36 spin-polarized electrons on Haldane's sphere at 2l = 46 with V₁ repulsion

N = 36 spin-polarized electrons share the 47 orbitals of one Landau level on a sphere, a finite shell with l = 23. That is one flux quantum above the value 2l = (5/4) N of the conjugate Laughlin ν = 4/5 state. With n_m the number of pairs of angular momentum 2l − m (m odd), and Haldane's pseudopotentials V_m as coefficients,
H = n₁.
Bound the ground-state energy E.

Bounds are rounded outwards (lower ones down, upper ones up), and the certificate's constant down. Gaps come from the printed numbers.

The 23 numbers n_m ≥ 0 sum to 630. Spread evenly over the pair states they give 53.03, the mean energy of all 1.7×10¹⁰ states. The occupations 11001111111111100001111111111111100001111111110 of the L_z orbitals give E ≤ 49.38. An unrestricted determinant (2 s) gives E ≤ 48.61. Gaps to the best upper bound are given as shares of the 4.42 gained below that mean.

Minimizing ⟨H⟩ over mean n_m, under conditions that every state obeys, bounds E from below. The rank-k density multipole has the square G_k = 36 + 2 Σ R_k(m) n_m ≥ 0, where the 6j symbol in R_k(m) = 47(−1)^m{23 23 46−m; 23 23 k} makes it a polynomial in x = (46 − m)(47 − m)/1104 − 1: R₁ = x, R₂ = (1104 x² + x − 368)/735. The eleven holes form h_m = n_m − (25/47) w_m ≥ 0 pairs in a channel of w_m states, so n₁ ≥ 2275/47, n₃ ≥ 2175/47, n₅ ≥ 2075/47 and so on.
The G_k with k ≤ 4 leave the bound at the trivial 0.
With G₁, …, G₅ alone, the minimum 0.31 has n₁ ≈ 0.313, n₃ ≈ 178.19, n₁₃ ≈ 148.14, n₁₅ ≈ 132.11, n₃₁ ≈ 162.72 and n₃₃ ≈ 8.54, where R₅ ≈ −0.161, −0.400, 0.039, −0.176, 0.417, 0.336 and G₁ = G₂ = G₃ = G₄ = G₅ = 0. Dually, with rounded multipliers, every V_m ≥ 0.0721 + 0.3435 R₁ + 0.5728 R₂ + 0.6963 R₃ + 0.5724 R₄ + 0.3239 R₅, and Σ R_k n_m ≥ −18, so E ≥ 630·0.0721 − 18·2.5089 ≥ 0.26.
With G₁, …, G₆ alone, the minimum 21.36 has n₁ ≈ 21.366, n₃ ≈ 133.84, n₁₁ ≈ 170.16, n₁₃ ≈ 68.51, n₂₅ ≈ 140.16, n₂₇ ≈ 58.18 and n₄₅ ≈ 37.79, where R₆ ≈ −0.337, −0.206, −0.180, −0.312, 0.221, 0.024, 0.962 and G₁ = G₂ = G₃ = G₄ = G₅ = G₆ = 0. Dually, again with rounded multipliers, every V_m ≥ 0.1128 + 0.3730 R₁ + 0.5777 R₂ + 0.6752 R₃ + 0.5915 R₄ + 0.3898 R₅ + 0.1571 R₆, so E ≥ 630·0.1128 − 18·2.7643 ≥ 21.30.
With G₁, …, G₈ alone, the minimum 33.32 has n₁ ≈ 33.32, n₃ ≈ 100.70, n₇ ≈ 5.85, n₉ ≈ 163.56, n₁₇ ≈ 68.05, n₁₉ ≈ 112.19, n₂₉ ≈ 48.43, n₃₁ ≈ 75.73 and n₄₅ ≈ 22.17, where R₈ ≈ −0.457, 0.265, −0.239, −0.225, −0.048, −0.252, 0.281, 0.080, 0.935 and G₁ = G₂ = G₃ = G₄ = G₅ = G₆ = G₇ = G₈ = 0.
With G₁, …, G₁₀ alone, the minimum 33.82 has n₁ ≈ 33.82, n₃ ≈ 98.59, n₇ ≈ 17.36, n₉ ≈ 148.09, n₁₇ ≈ 121.59, n₁₉ ≈ 46.09, n₂₇ ≈ 56.09, n₂₉ ≈ 62.56, n₃₇ ≈ 4.61 and n₃₉ ≈ 41.20, where R₉ ≈ −0.424, 0.335, −0.252, 0.089, −0.250, −0.050, −0.134, −0.307, 0.413, 0.289 and G₁ = G₂ = G₃ = G₄ = G₅ = G₆ = G₇ = G₈ = G₉ = 0.
Each row gives the bound, and the multipole that its minimum violates most, both from unrounded n_m.
conditions | E ≥ | gap | worst multipole | time
G_k, k ≤ 4 | 0.00 | 1100% | G₅ = −407 | 4 ms
G_k, k ≤ 5 | 0.31 | 1093% | G₆ = −322 | 6 ms
G_k, k ≤ 6 | 21.36 | 617% | G₇ = −260 | 8 ms
G_k, k ≤ 8 | 33.32 | 346% | G₁₉ = −125 | 10 ms
G_k, k ≤ 10 | 33.82 | 335% | G₁₂ = −190 | 20 ms
G_k, k ≤ 12 | 33.90 | 333% | G₁₃ = −205 | 20 ms
G_k, k ≤ 16 | 36.60 | 272% | G₁₇ = −116 | 70 ms
G_k, k ≤ 20 | 38.46 | 230% | G₂₄ = −37 | 0.2 s
G_k, k ≤ 28 | 38.62 | 226% | G₃₀ = −24 | 0.2 s
G_k, k ≤ 46 | 38.68 | 225% | all ≥ 0 | 0.3 s
all G_k, holes | 48.40 | 4.8% | all ≥ 0 | 4 s

A rounded certificate for the full linear program subtracts
h₁
from H, leaving the constant 48.40425 and pair energies ≥ 0.00000. So E ≥ 0 + 48.40425 ≥ 48.40. The best trial state's excess of 0.21 over that sits, by unrounded values, in h₁ (100%).

For cubic O, O†O + OO† has no three-body part, so it constrains the n_m too. Its positivity for O = a†a†a† (T1: 65 blocks up to 8×8, 0.1 s) leaves the bound as it is. Adding O = a†a†a (T2: 69 blocks up to 23×23, 0.6 s) leaves the bound as it is. In all, 48.40 ≤ E ≤ 48.61.

The mean n_m for m ≤ 19 at each optimum, and the structure factor from all the unrounded n_m (uncertified):
m | x | spread evenly | linear program | best trial
1 | 0.88 | 53.03 | 48.40 | 48.61
3 | 0.71 | 50.70 | 62.28 | 48.62
5 | 0.56 | 48.37 | 44.15 | 50.45
7 | 0.41 | 46.04 | 42.02 | 49.27
9 | 0.27 | 43.71 | 40.56 | 45.13
11 | 0.14 | 41.38 | 47.69 | 40.80
13 | 0.02 | 39.05 | 39.10 | 37.50
15 | −0.10 | 36.72 | 33.51 | 35.25
17 | −0.21 | 34.38 | 31.38 | 33.76
19 | −0.32 | 32.05 | 29.26 | 32.61
G_k/36 for k = 1, …, 12, linear program: 0, 0.67, 0, 0, 0.26, 0, 0, 0.84, 0.66, 0.47, 0.41, 0.
Best trial: 0.01, 0.04, 0.08, 0.13, 0.29, 0.65, 0.25, 0.26, 0.29, 0.30, 0.30, 0.32.

Adding ⟨H⟩ ≤ 48.61 and extremizing each quantity proves that every ground state has 46.27 ≤ ⟨n₃⟩ ≤ 61.44, 1.51 ≤ ⟨G₆⟩ ≤ 39.57 and G₁ ≤ 29.6. As L(L + 1) = 552 G₁, its angular momentum is L ≤ 127, out of a possible 198.